Three-index conditions on a few orbitals: ClNCO, (6e, 6o)

The model geometry is planar Cs, with these bond lengths in Å: C–O 1.15; C–N 1.20; N–Cl 1.67. Angles: O–C–N 167°, Cl–N–C 141°. Dihedral: O–C–N–Cl 180°. H is the Coulomb Hamiltonian of 6 electrons in the 6 natural orbitals of a ¹A′ CASSCF/cc-pVDZ solution, with 16 inner orbitals (13 a′, 3 a″) kept full. This finite model is defined by its integrals in double precision, and its lower bounds say nothing about the continuum.

Orbitals (Cs labels; main atomic weights):
1 (a′): σ(C–O); O 2p 64%, C 2p 20%
2 (a″): π(C–O); O 2p 81%, C 2p 12%
3 (a′): in-plane π(C–O); O 2p 76%, C 2p 18%
4 (a′): in-plane π*(C–O, C–N); C 2p 50%, O 2p 20%, non-valence 17%
5 (a″): π*(C–O, C–N); C 2p 47%, O 2p 15%, non-valence 23%
6 (a′): σ*(C–O); C 2s 35%, O 2p 21%, C 2p 16%, non-valence 14%

The determinant Φ with occupations |222000⟩ lies at −626.6264 hartree. E is H's lowest singlet eigenvalue, in millihartree (mEh) from there, and −E will be called the correlation energy. On which orbitals must T1 and T2′ be imposed to mend the DQG lower bound?

Energy bounds are rounded outwards (lower ones down, upper ones up). The gaps and percentages that follow come from the printed numbers.

⟨H⟩ is linear in the one- and two-electron density matrices (the moments), so its minimum under conditions that every state obeys is a lower bound, here certified in interval arithmetic. The minimizing moments are called the optimum. With annihilators a, occupations n = a†a and their total N, ⟨B†B⟩ ≥ 0 for any linear combination B of monomials aa (D), a†a† (Q) or a†a (G). For aaa (T1) or a†aa (T2), the three-electron terms cancel in ⟨B†B + BB†⟩ ≥ 0. T2′ is ⟨B†B + CC†⟩ ≥ 0, where C is of type a†aa and B adds single annihilators to it. The moments are spin-invariant, and obey the sum rules ⟨X(N − 6)⟩ = ⟨XS_z⟩ = 0 for X = 1 or a†a.

Full CI (95 ¹A′ functions) gives a state Ψ with the leading weights |222000⟩ 0.956, |211110⟩ 0.011, |220200⟩ 0.0084, |121101⟩ 0.0066, |202020⟩ 0.0063, |112011⟩ 0.0059 and occupations 1.980, 1.968, 1.963, 0.037, 0.032, 0.020. Ψ proves E ≤ −113.197 and is numerically exact, so a lower bound's gap to that is its own slack. DQG gives E ≥ −116.04 in 0.1 s, a gap of 2.843 mEh, or 2.5% of the correlation energy.

Restricted to k orbitals, T1 and T2′ are matrices with one row for each operator, or k(2k² − k + 1) spin-adapted rows. The DQG optimum, with (uncertified) occupations 1.978, 1.966, 1.960, 0.040, 0.034, 0.022, violates them by over 10⁻⁵ on 3 of the 15 pairs, 12 of the 20 triples and 15 of the 15 quadruples of orbitals. An eigenvalue is the least value of a condition's mean square over B with coefficients of norm 1. Each line below adds the conditions on one of the most violated sets to DQG, or on all sets of a size at once, as separate matrices.
orbitals | rows | lowest eigenvalue | E ≥ | DQG gap closed
{1,6} | 14 | −0.00034 | −116.03 | 0.4%
{3,4} | 14 | −0.00031 | −116.04 | 0%
{1,2,6} | 48 | −0.00095 | −115.97 | 2.5%
{1,3,6} | 48 | −0.00091 | −115.97 | 2.5%
{1,5,6} | 48 | −0.00083 | −115.97 | 2.5%
{1,3,4,6} | 116 | −0.0023 | −115.74 | 11%
{1,2,5,6} | 116 | −0.0023 | −115.72 | 11%
{1,2,3,6} | 116 | −0.0015 | −115.88 | 5.6%
{1,3,5,6} | 116 | −0.0014 | −115.89 | 5.3%
all pairs | 210 | – | −116.02 | 0.7%
all triples | 960 | – | −115.92 | 4.2%
all quadruples | 1740 | – | −115.46 | 20%

Now grow the best of those quadruples, 1 [σ(C–O)], 2 [π(C–O)], 5 [π*(C–O, C–N)] and 6 [σ*(C–O)], by adding each time the orbital that exposes the lowest eigenvalue. The DQG optimum violates T1 on the set. Take B₁ = a₆↓a₅↑a₁↑ and B₂ = a₅↓a₅↑a₂↑ (braces are anticommutators).
rounded mean of | Ψ | DQG
{B₁†, B₁} = n₁↑n₅↑n₆↓ + (1−n₁↑)(1−n₅↑)(1−n₆↓) = 1 − n₁↑ − n₅↑ − n₆↓ + n₁↑n₅↑ + n₁↑n₆↓ + n₅↑n₆↓ | 0.0073 | 0.0066
{B₂†, B₂} = n₂↑n₅↑n₅↓ + (1−n₂↑)(1−n₅↑)(1−n₅↓) | 0.0005 | −0.0002
{B₁†, B₂} = [n₅↑ + (1−n₅↑)]a†₁↑a†₆↓a₅↓a₂↑ = a†₁↑a†₆↓a₅↓a₂↑ | 0.0011 | 0.0024
The last column's −0.0002 for B₂ is already impossible, and the cross term makes it worse. For B = B₁ − 2B₂, ⟨B†B + BB†⟩ = 0.0066 − 4×0.0002 − 4×0.0024 = −0.0038, against 0.0049 in Ψ.
The DQG optimum violates T2′ on the set. Take B₁ = a†₆↓a₆↑a₂↑ and B₂ = a†₅↓a₆↑a₁↑.
rounded mean of | Ψ | DQG
{B₁†, B₁} = n₂↑n₆↑(1−n₆↓) + (1−n₂↑)(1−n₆↑)n₆↓ = n₆↓ + n₂↑n₆↑ − n₂↑n₆↓ − n₆↑n₆↓ | 0.00740 | 0.00671
{B₂†, B₂} = n₁↑(1−n₅↓)n₆↑ + (1−n₁↑)n₅↓(1−n₆↑) | 0.00075 | 0.00032
{B₁†, B₂} = −[n₆↑ + (1−n₆↑)]a†₂↑a†₅↓a₆↓a₁↑ = −a†₂↑a†₅↓a₆↓a₁↑ | −0.00108 | −0.00239
In the last column the cross term's size exceeds the Cauchy–Schwarz limit √(0.00671×0.00032) = 0.00147. For B = B₁ + 2B₂, ⟨B†B + BB†⟩ = 0.00671 + 4×0.00032 − 4×0.00239 = −0.00157, against 0.00608 in Ψ. With 116 rows on {1,2,5,6} (0.2 s), E ≥ −115.72: 11% of the DQG gap is closed.

Adding orbital 3 or 4 would expose an eigenvalue of −0.00056 or −0.00058, so 4 [in-plane π*(C–O, C–N)] is next. The previous optimum violates T1 on the enlarged set. Take B₁ = a₄↓a₄↑a₁↑ and B₂ = a₆↓a₆↑a₁↑.
rounded mean of | Ψ | optimum
{B₁†, B₁} = n₁↑n₄↑n₄↓ + (1−n₁↑)(1−n₄↑)(1−n₄↓) = 1 − n₁↑ − n₄↑ − n₄↓ + n₁↑n₄↑ + n₁↑n₄↓ + n₄↑n₄↓ | 0.01504 | 0.01499
{B₂†, B₂} = n₁↑n₆↑n₆↓ + (1−n₁↑)(1−n₆↑)(1−n₆↓) | 0.00063 | 0.00046
{B₁†, B₂} = [n₁↑ + (1−n₁↑)]a†₄↑a†₄↓a₆↓a₆↑ = a†₄↑a†₄↓a₆↓a₆↑ | 0.00207 | 0.00311
In the last column the cross term's size exceeds the Cauchy–Schwarz limit √(0.01499×0.00046) = 0.00263. For B = B₁ − 4B₂, ⟨B†B + BB†⟩ = 0.01499 + 16×0.00046 − 8×0.00311 = −0.00253, against 0.00856 in Ψ.
The previous optimum violates T2′ on the enlarged set. Take B₁ = a†₆↓a₄↑a₁↑ and B₂ = a†₄↓a₆↑a₁↑.
rounded mean of | Ψ | optimum
{B₁†, B₁} = n₁↑n₄↑(1−n₆↓) + (1−n₁↑)(1−n₄↑)n₆↓ = n₆↓ + n₁↑n₄↑ − n₁↑n₆↓ − n₄↑n₆↓ | 0.01782 | 0.01806
{B₂†, B₂} = n₁↑(1−n₄↓)n₆↑ + (1−n₁↑)n₄↓(1−n₆↑) | 0.00071 | 0.00037
{B₁†, B₂} = −[n₁↑ + (1−n₁↑)]a†₄↑a†₄↓a₆↓a₆↑ = −a†₄↑a†₄↓a₆↓a₆↑ | −0.00207 | −0.00311
In the last column the cross term's size exceeds the Cauchy–Schwarz limit √(0.01806×0.00037) = 0.00258. For B = B₁ + 5B₂, ⟨B†B + BB†⟩ = 0.01806 + 25×0.00037 − 10×0.00311 = −0.00379, against 0.01487 in Ψ. With 230 rows on {1,2,4,5,6} (0.3 s), E ≥ −115.56: 17% of the DQG gap is closed.

Orbital 3 [in-plane π(C–O)] comes last. The previous optimum violates T1 on the enlarged set. Take B₁ = a₆↑a₃↑a₁↓ and B₂ = a₄↑a₃↓a₃↑.
rounded mean of | Ψ | optimum
{B₁†, B₁} = n₁↓n₃↑n₆↑ + (1−n₁↓)(1−n₃↑)(1−n₆↑) = 1 − n₁↓ − n₃↑ − n₆↑ + n₁↓n₃↑ + n₁↓n₆↑ + n₃↑n₆↑ | 0.00752 | 0.00793
{B₂†, B₂} = n₃↑n₃↓n₄↑ + (1−n₃↑)(1−n₃↓)(1−n₄↑) | 0.00053 | 0.00014
{B₁†, B₂} = −[n₃↑ + (1−n₃↑)]a†₁↓a†₆↑a₄↑a₃↓ = −a†₁↓a†₆↑a₄↑a₃↓ | −0.00120 | −0.00174
In the last column the cross term's size exceeds the Cauchy–Schwarz limit √(0.00793×0.00014) = 0.00105. For B = B₁ + 4B₂, ⟨B†B + BB†⟩ = 0.00793 + 16×0.00014 − 8×0.00174 = −0.00375, against 0.00640 in Ψ.
The previous optimum violates T2′ on the enlarged set. Take B₁ = a†₃↓a₄↑a₃↑, B₂ = a†₃↓a₆↑a₁↑ and B₃ = a†₃↓a₅↑a₂↑.
rounded mean of | Ψ | optimum
{B₁†, B₁} = n₃↑(1−n₃↓)n₄↑ + (1−n₃↑)n₃↓(1−n₄↑) = n₃↓ − n₃↑n₃↓ + n₃↑n₄↑ − n₃↓n₄↑ | 0.00099 | 0.00127
{B₂†, B₂} = n₁↑(1−n₃↓)n₆↑ + (1−n₁↑)n₃↓(1−n₆↑) | 0.00065 | 0.00056
{B₃†, B₃} = n₂↑(1−n₃↓)n₅↑ + (1−n₂↑)n₃↓(1−n₅↑) | 0.00059 | 0.00039
{B₁†, B₂} = [(1−n₃↓) + n₃↓]a†₃↑a†₄↑a₆↑a₁↑ = a†₃↑a†₄↑a₆↑a₁↑ | 0.00041 | 0.00048
{B₁†, B₃} = [(1−n₃↓) + n₃↓]a†₃↑a†₄↑a₅↑a₂↑ = a†₃↑a†₄↑a₅↑a₂↑ | −0.00031 | −0.00020
{B₂†, B₃} = [(1−n₃↓) + n₃↓]a†₁↑a†₆↑a₅↑a₂↑ = a†₁↑a†₆↑a₅↑a₂↑ | 0.00035 | 0.00041
For B = B₁ − 2B₂ + 2B₃, the last column gives ⟨B†B + BB†⟩ = 0.00127 + 4×0.00056 + 4×0.00039 − 4×0.00048 − 4×0.00020 − 8×0.00041 = −0.00093, against 0.00027 in Ψ. With 402 rows on {1,2,3,4,5,6} (0.7 s), E ≥ −113.610: 85% of the DQG gap is closed, and 0.413 mEh (0.36% of the correlation energy) is left.

Leaving one orbital out loses part of the full gain, from DQG to T1 and T2′ on all orbitals:
orbital | occupation in Ψ | E ≥ | share of the full gain lost
1 [σ(C–O)] | 1.980 | −115.88 | 93%
2 [π(C–O)] | 1.968 | −115.58 | 81%
3 [in-plane π(C–O)] | 1.963 | −115.56 | 80%
4 [in-plane π*(C–O, C–N)] | 0.037 | −115.56 | 80%
5 [π*(C–O, C–N)] | 0.032 | −115.58 | 81%
6 [σ*(C–O)] | 0.020 | −115.90 | 94%